A particle in a wavy disc with the harmonics 2 and 6

A hard wall follows (0.8ρ cos t, ρ sin t), with ρ = 1 − 0.1 cos 2t − 0.02 cos 6t. Bound the lowest eigenvalue λ of the continuum −∇² inside.

Bounds, including those on the sums u and v, are rounded outwards (lower ones down, upper ones up). Percentages come from the printed bounds.

The area is 0.80416π, so Faber–Krahn gives λ ≥ 7.191. In polar coordinates, these two sums solve −∇²ψ = k²ψ exactly, for k = 2.77 and 2.83:

u = J₀(2.77r) − 0.61 J₂(2.77r) cos 2θ − 0.35 J₄(2.77r) cos 4θ − 6 J₆(2.77r) cos 6θ
v = J₀(2.83r) − 0.61 J₂(2.83r) cos 2θ − 0.4 J₄(2.83r) cos 4θ − 4.9 J₆(2.83r) cos 6θ

Along the part of the wall that symmetry doesn't repeat, with each term rounded to four decimals and left out if that gives zero:

t | r, θ | u on the wall | v on the wall
0° | 0.704, 0.0° | 0.2528 − 0.2083 − 0.0109 − 0.0062 = 0.0274 | 0.2283 − 0.2142 − 0.0134 − 0.0058 = −0.0051
7.5° | 0.715, 9.3° | 0.2354 − 0.2013 − 0.0091 − 0.0038 = 0.0212 | 0.2107 − 0.2068 − 0.0113 − 0.0035 = −0.0109
15° | 0.744, 18.5° | 0.1883 − 0.1784 − 0.0036 + 0.0031 = 0.0094 | 0.1629 − 0.1831 − 0.0045 + 0.0029 = −0.0218
22.5° | 0.785, 27.4° | 0.1243 − 0.1373 + 0.0053 + 0.0112 = 0.0035 | 0.0981 − 0.1406 + 0.0066 + 0.0103 = −0.0256
30° | 0.829, 35.8° | 0.0579 − 0.0794 + 0.0155 + 0.0129 = 0.0069 | 0.0312 − 0.0811 + 0.0191 + 0.0119 = −0.0189
37.5° | 0.869, 43.8° | −0.0014 − 0.0110 + 0.0227 + 0.0026 = 0.0129 | −0.0281 − 0.0112 + 0.0278 + 0.0024 = −0.0091
45° | 0.906, 51.3° | −0.0525 + 0.0599 + 0.0236 − 0.0159 = 0.0151 | −0.0790 + 0.0608 + 0.0290 − 0.0146 = −0.0038
52.5° | 0.942, 58.5° | −0.1010 + 0.1270 + 0.0176 − 0.0317 = 0.0119 | −0.1270 + 0.1287 + 0.0215 − 0.0291 = −0.0059
60° | 0.983, 65.2° | −0.1520 + 0.1865 + 0.0054 − 0.0346 = 0.0053 | −0.1770 + 0.1884 + 0.0066 − 0.0317 = −0.0137
67.5° | 1.028, 71.7° | −0.2045 + 0.2352 − 0.0113 − 0.0177 = 0.0017 | −0.2281 + 0.2366 − 0.0138 − 0.0162 = −0.0215
75° | 1.073, 77.9° | −0.2509 + 0.2702 − 0.0299 + 0.0195 = 0.0089 | −0.2726 + 0.2707 − 0.0364 + 0.0179 = −0.0204
82.5° | 1.107, 84.0° | −0.2820 + 0.2902 − 0.0451 + 0.0622 = 0.0253 | −0.3020 + 0.2897 − 0.0549 + 0.0569 = −0.0103
90° | 1.120, 90.0° | −0.2928 + 0.2966 − 0.0511 + 0.0817 = 0.0344 | −0.3121 + 0.2956 − 0.0622 + 0.0747 = −0.0040

A fine grid with a bound on the second derivative proves u ≥ 0.0016 and v ≤ −0.0036 on the whole wall. As v(0) = 1, a nodal domain of v lies inside, so λ ≤ 2.83² = 8.0089. If u were negative somewhere inside, that nodal domain would have the level 2.77², and so by Faber–Krahn an area of at least 0.7537π. For r ≤ 0.25, |Jₘ(x)| ≤ (x/2)ᵐ/m! gives u ≥ J₀(0.6925) − 0.037 > 0. The remaining area 0.74166π is too small. So u is positive, and by Barta λ ≥ 2.77² = 7.6729. Linear programs for the coefficients, which must leave a margin for the gaps in the grid, give:

highest order | lower | upper | gap/upper | time
0 | 4.6 | 11.7 | 61% | 0.2 s
2 | 7.47 | 8.18 | 8.7% | 0.3 s
4 | 7.47 | 8.17 | 8.6% | 0.3 s
8 | 7.790 | 7.867 | 0.98% | 0.4 s
14 | 7.819 | 7.837 | 0.23% | 0.6 s
22 | 7.8256 | 7.8311 | 0.070% | 0.8 s
34 | 7.8257 | 7.8311 | 0.069% | 1.2 s

The best lower bound, 7.8257, beats Faber–Krahn by 8.8%.